Testing a local energy with a kink for a quartic-plus-sextic potential on the line

(a) A particle on the line has H = −d²/dx² + V with V = 2x⁶ − x⁴/2 (ħ²/2m = 1). E₀ is its lowest energy. It is claimed that ξ = exp(2|x| − 31x²/12 + 23|x|³/36) has Hξ/ξ ≥ C = 7/6 for x ≠ 0, and hence that E₀ ≥ C. Check the argument and its conclusion.
(b) As in (a), with V = 2x⁶ − 4x⁴, ξ = exp(2|x| − 11x²/8 + |x|³/12) and C = −5/4.

Bounds are rounded outwards (lower ones down, upper ones up). Gaps and percentages come from the rounded numbers as printed.

(a) The ground state has no node, so work among even states. By symmetry all formulas are written for x > 0.

With W = −ξ′/ξ = −23x²/12 + 31x/6 − 2 and U = V + W′ − W²,
  W′ = 31/6 − 23x/6 and W² = 529x⁴/144 − 713x³/36 + 1237x²/36 − 62x/3 + 4
  U = 2x⁶ − 601x⁴/144 + 713x³/36 − 1237x²/36 + 101x/6 + 7/6
  U − 7/6 = x(x − 1)²(2x³ + 4x² + 263x/144 + 1519/960) + (17161/960)x(x − 121/131)² ≥ 0
so the premise is right. But W jumps from 2 to −2 at the origin, which adds −4δ(x) to U. The argument proves only H + 4δ(x) ≥ 7/6.

For real W(x), integrating ‖ψ′ + Wψ‖² by parts gives H = A†A + U, with A = d/dx + W and U = V + W′ − W² (W(0) = 0 leaves no boundary term). As A†A ≥ 0, E₀ ≥ inf U, and a number lies under U if the difference can be written with no negative term. With W = kx³ + bx² + ax, U = (2 − k²)x⁶ − 2bkx⁵ − (2ak + b² + 1/2)x⁴ − 2abx³ + (3k − a²)x² + 2bx + a, and inf U is largest near a = 1.34, b = −0.456 and k = 1.15. For W = 11x³/10 − 2x²/5 + 13x/10,
  W′ = 33x²/10 − 4x/5 + 13/10 and W² = 121x⁶/100 − 22x⁵/25 + 151x⁴/50 − 26x³/25 + 169x²/100
  U = 79x⁶/100 + 22x⁵/25 − 88x⁴/25 + 26x³/25 + 161x²/100 − 4x/5 + 13/10
  U − 6/5 = (x − 1/4)²[(x − 1)²(79x²/100 + 571x/200 + 1581/1600) + (x − 443/640)² + 1199/16384] + 93x/51200 + 61/16384 ≥ 0
so E₀ ≥ 6/5 = 1.2. That exceeds C, so the conclusion happens to be true.

Upper bound. The mean energy of any trial state is at least E₀. The state ψ = e^(−ax²/2) has ⟨xⁿ⁺²⟩/⟨xⁿ⟩ = (n + 1)/(2a), and kinetic energy a/2. So ⟨H⟩ = a/2 + 15/(4a³) − 3/(8a²), which has a minimum near a = 2.10, and a = 2 gives E₀ ≤ 1 + 15/32 − 3/32 = 11/8 = 1.375.

A more flexible state does better. Take ψ = (1 + 3x²/2)φ with φ = e^(−7x²/4), so that ψ′/φ = −21x³/4 − x/2. Averaging over the normalized φ², ⟨xⁿ⁺²⟩/⟨xⁿ⟩ = (n + 1)/7, so ⟨x²⟩ = 1/7, ⟨x⁴⟩ = 3/49, ⟨x⁶⟩ = 15/343, ⟨x⁸⟩ = 15/343 and ⟨x¹⁰⟩ = 135/2401. Then
  norm = ⟨9x⁴/4 + 3x² + 1⟩ = 27/196 + 3/7 + 1 = 307/196
  kinetic = ⟨441x⁶/16 + 21x⁴/4 + x²/4⟩ = 135/112 + 9/28 + 1/28 = 25/16
  potential = ⟨9x¹⁰/2 + 39x⁸/8 + x⁶/2 − x⁴/2⟩ = 1215/4802 + 585/2744 + 15/686 − 3/98 = 8787/19208
and E₀ ≤ (25/16 + 8787/19208)/(307/196) = 77599/60172 < 1.290.

So 1.200 ≤ E₀ ≤ 1.290, a gap of 7.0% of the zero-point energy (1.28). Numerically (uncertified) E₀ ≈ 1.2710. On the same scale the lower bound misses it by 5.5%, and the upper bounds 1.375 and 1.290 by 8.1% and 1.5%. C ≈ 1.1667 lies below the numerical E₀ by 8.1% of that scale.

(b) With W = −ξ′/ξ = −x²/4 + 11x/4 − 2 and U = V + W′ − W²,
  W′ = 11/4 − x/2 and W² = x⁴/16 − 11x³/8 + 137x²/16 − 11x + 4
  U = 2x⁶ − 65x⁴/16 + 11x³/8 − 137x²/16 + 21x/2 − 5/4
  U + 5/4 = x(x − 5/4)²(2x³ + 5x² + 659x/125 + 168/25) + 81x⁴/2000 + 9x³/400 ≥ 0
so the premise is right. But W jumps from 2 to −2 at the origin, which adds −4δ(x) to U. The argument proves only H + 4δ(x) ≥ −5/4.

With W = ax³, U = (2 − a²)x⁶ − 4x⁴ + 3ax², and inf U is largest near a = 0.709. For W = x³/2,
  W′ = 3x²/2 and W² = x⁶/4
  U = 7x⁶/4 − 4x⁴ + 3x²/2
  U + 1 = 7x⁶/4 − 4x⁴ + 3x²/2 + 1 = (x² − 4/3)²(7x²/4 + 23/48) + (3/16)(x² − 8/9)² ≥ 0
so E₀ ≥ −1. That exceeds C, so the conclusion happens to be true.

Upper bound. The state ψ = e^(−ax²/2) has ⟨xⁿ⁺²⟩/⟨xⁿ⟩ = (n + 1)/(2a), and kinetic energy a/2. So ⟨H⟩ = a/2 + 15/(4a³) − 3/a², which has a minimum near a = 1.48, and a = 2 gives E₀ ≤ 1 + 15/32 − 3/4 = 23/32 < 0.72.

A more flexible state does better. Take ψ = (1 + 2x²)φ with φ = e^(−5x²/4), so that ψ′/φ = 3x/2 − 5x³. Averaging over the normalized φ², ⟨xⁿ⁺²⟩/⟨xⁿ⟩ = (n + 1)/5, so ⟨x²⟩ = 1/5, ⟨x⁴⟩ = 3/25, ⟨x⁶⟩ = 3/25, ⟨x⁸⟩ = 21/125 and ⟨x¹⁰⟩ = 189/625. Then
  norm = ⟨4x⁴ + 4x² + 1⟩ = 12/25 + 4/5 + 1 = 57/25
  kinetic = ⟨25x⁶ − 15x⁴ + 9x²/4⟩ = 3 − 9/5 + 9/20 = 33/20
  potential = ⟨8x¹⁰ − 8x⁸ − 14x⁶ − 4x⁴⟩ = 1512/625 − 168/125 − 42/25 − 12/25 = −678/625
and E₀ ≤ (33/20 − 678/625)/(57/25) = 471/1900 < 0.25.

So −1.00 ≤ E₀ ≤ 0.25, a gap of 50% of the zero-point energy (2.49). Numerically (uncertified) E₀ ≈ 0.124. On the same scale the lower bound misses it by 45%, and the upper bounds 0.72 and 0.25 by 24% and 5.1%. C = −1.25 lies below the numerical E₀ by 55% of that scale.